Sturmian bounds for H₂₀¹⁹⁺ as a dodecahedron

Nuclei 1–20 (charge 1) are 2 from the origin along (±1,±1,±1) and the cyclic shifts of (0,±(√5+1),±(√5−1)). They are held fixed. An electron in ℝ³, at distances r₁, …, r₂₀ from them, has H = −½Δ − 1/r₁ − … − 1/r₂₀ in atomic units. We enclose its ground energy E.

Bounds are rounded outwards (lower ones down, upper ones up). Gaps come from the printed bounds.

The point group Ih makes all 20 sites equivalent. The table gives the distances Rᵢⱼ, the potential of the other charges Zⱼ, and ⟨H⟩ (rounded up) in each nucleus's own 1s orbital. Distances, overlaps and matrices are shown rounded, but used unrounded.
site | to 1–20 | Σ Zⱼ/Rᵢⱼ | 1s energy
1 | 1.43 (×3), 2.31 (×6), 3.27 (×6), 3.74 (×3), 4 | 7.59 | −7.69
Site 1 gives E ≤ −7.69, and merging all 20 units of charge gives E ≥ −200.

In the inner product of −½Δ + k²/2, k/rᵢ = Σₙ Pᵢₙ/n, where Pᵢₙ projects on the n² Sturmians of shell n about site i (hydrogen orbitals, all with exponent k). So H ≥ −k²/2 exactly when K = Σ ZᵢPᵢₙ/n is at most k (Birman–Schwinger). Past shell N, replacing 1/n by 1/(N+1) raises K and gives a lower bound on E, while replacing it by 0 gives an upper bound. As Σₙ Pᵢₙ = 1, either leaves a finite matrix.

For N = 1, K ≤ 10 + ½Σ ZᵢPᵢ₁, and that sum's nonzero eigenvalues are those of Mᵢⱼ = S(Rᵢⱼ)Zⱼ, with the overlap S(R) = (1+kR)e^(−kR). For a positive v, the top one lies between the least and greatest (Mv)ᵢ/vᵢ (Collatz–Wielandt). At k = 10.6, S(1.43) = 4.3×10⁻⁶ and the rest are under 0.0005. Each row sums to 1 + 3×4.3×10⁻⁶ + …, which unrounded is at most 1.001. So K ≤ 10 + 1.001/2 ≤ 10.6, and E ≥ −56.18.
For the upper bound, K ≥ Σ ZᵢPᵢ₁. At k = 2, S(1.43) = 0.222, S(2.31) = 0.055, S(3.27) = 0.011, S(3.74) = 0.0048 and S(4) = 0.0030. Each row sums to 1 + 3×0.222 + 6×0.055 + 6×0.011 + 3×0.0048 + 0.0030, which unrounded is at least 2.081. So K reaches 2.081 ≥ 2, and E ≤ −2.

For N = 2, K ≤ 20/3 + Σ Zᵢ(2Pᵢ₁/3 + Pᵢ₂/6). The ground state is positive, hence symmetric, which leaves 3 functions: the 1s, the 2s and the 2p that points away from the centroid, each summed over equivalent sites and divided by the root of their number. With w = kR, overlaps along a bond are e^(−w) times −2w²/3 (1s, 2s), 1+w−2w²/3+w³/3 (2s, 2s), 2w(1+w)/3 (1s, facing 2p), w(1+w−w²)/3 (2s, facing 2p), 1+w−w³/3 (parallel 2pσ) and 1+w+w²/3 (2pπ). At k = 7.4, let G be the Gram matrix, and d be 7.4 − 20/3 divided by 2Zᵢ/3 or Zᵢ/6. Then G ≤ diag(d) proves K ≤ k.
G | 1s | 2s | 2p | d
1s | 1.001 | −0.006 | −0.002 | 1.1
2s | −0.006 | 1.026 | 0.010 | 4.4
2p | −0.002 | 0.010 | 1.007 | 4.4
diag(d) − G has the positive pivots 0.0991, 3.37 and 3.39, so E ≥ −27.38.

More shells, with k tuned, give these bounds in interval arithmetic. Only functions invariant under Ih are needed, as the ground state is positive.
N | functions | tail 20/(N+1) | lower | upper | gap/(−E) | time
1 | 1 | 10 | −55.2 | −2.0 | 569% | 10 ms
2 | 3 | 20/3 | −26.9 | −3.3 | 252% | 10 ms
3 | 6 | 5 | −16.6 | −4.7 | 127% | 10 ms
4 | 11 | 4 | −12.0 | −6.0 | 64% | 10 ms
6 | 27 | 20/7 | −9.58 | −8.37 | 13% | 10 ms
8 | 54 | 20/9 | −9.38 | −9.21 | 1.8% | 20 ms
12 | 150 | 20/13 | −9.355 | −9.344 | 0.12% | 50 ms
16 | 321 | 20/17 | −9.3526 | −9.3489 | 0.040% | 0.2 s
20 | 588 | 20/21 | −9.3519 | −9.3501 | 0.019% | 0.6 s
From N = 12 to 20 the gap falls like N^−3.5. The upper bound passes site 1's −7.69 by N = 6. An uncertified Ritz calculation in 636 Gaussians gives −9.3508.

A cut only misprices the weight beyond it. Here, uncertified, are the N = 20 trial state's weights ⟨Pᵢₙ⟩ in percent, the Gaussians' ⟨1/rᵢ⟩ = −∂E/∂Zᵢ, and the same derivative of the N = 2 lower bound.
site | n=1 | 2 | 3 | 4 | 5 | 6 | 7 | n>7 | ⟨1/rᵢ⟩ | at N=2
1 | 1.1 | 4.0 | 9.6 | 16.6 | 21.1 | 20.2 | 14.9 | 12.5 | 0.496 | 2.69
So ⟨−½Δ⟩ ≈ −9.351 + 20×0.496 ≈ 0.57.

Multiplying every length by t, at N = 20, with the nuclear repulsion U ≥ 75.89/t:
t | E | gap/(−E) | E + U at least
0.25 | [−32.3841, −32.3827] | 0.0043% | 271
0.5 | [−17.7124, −17.7109] | 0.0085% | 134
0.75 | [−12.2304, −12.2288] | 0.013% | 88.9
1 | [−9.3519, −9.3501] | 0.019% | 66.5
1.25 | [−7.5756, −7.5735] | 0.028% | 53.1
1.5 | [−6.3694, −6.3669] | 0.039% | 44.2
2 | [−4.8361, −4.8321] | 0.083% | 33.1
E rises with t (Lieb–Simon), so each row's lower bound holds out to the next, starting from −200 at t = 0. That keeps E + U above hydrogen's −0.5 for all t ≤ 2.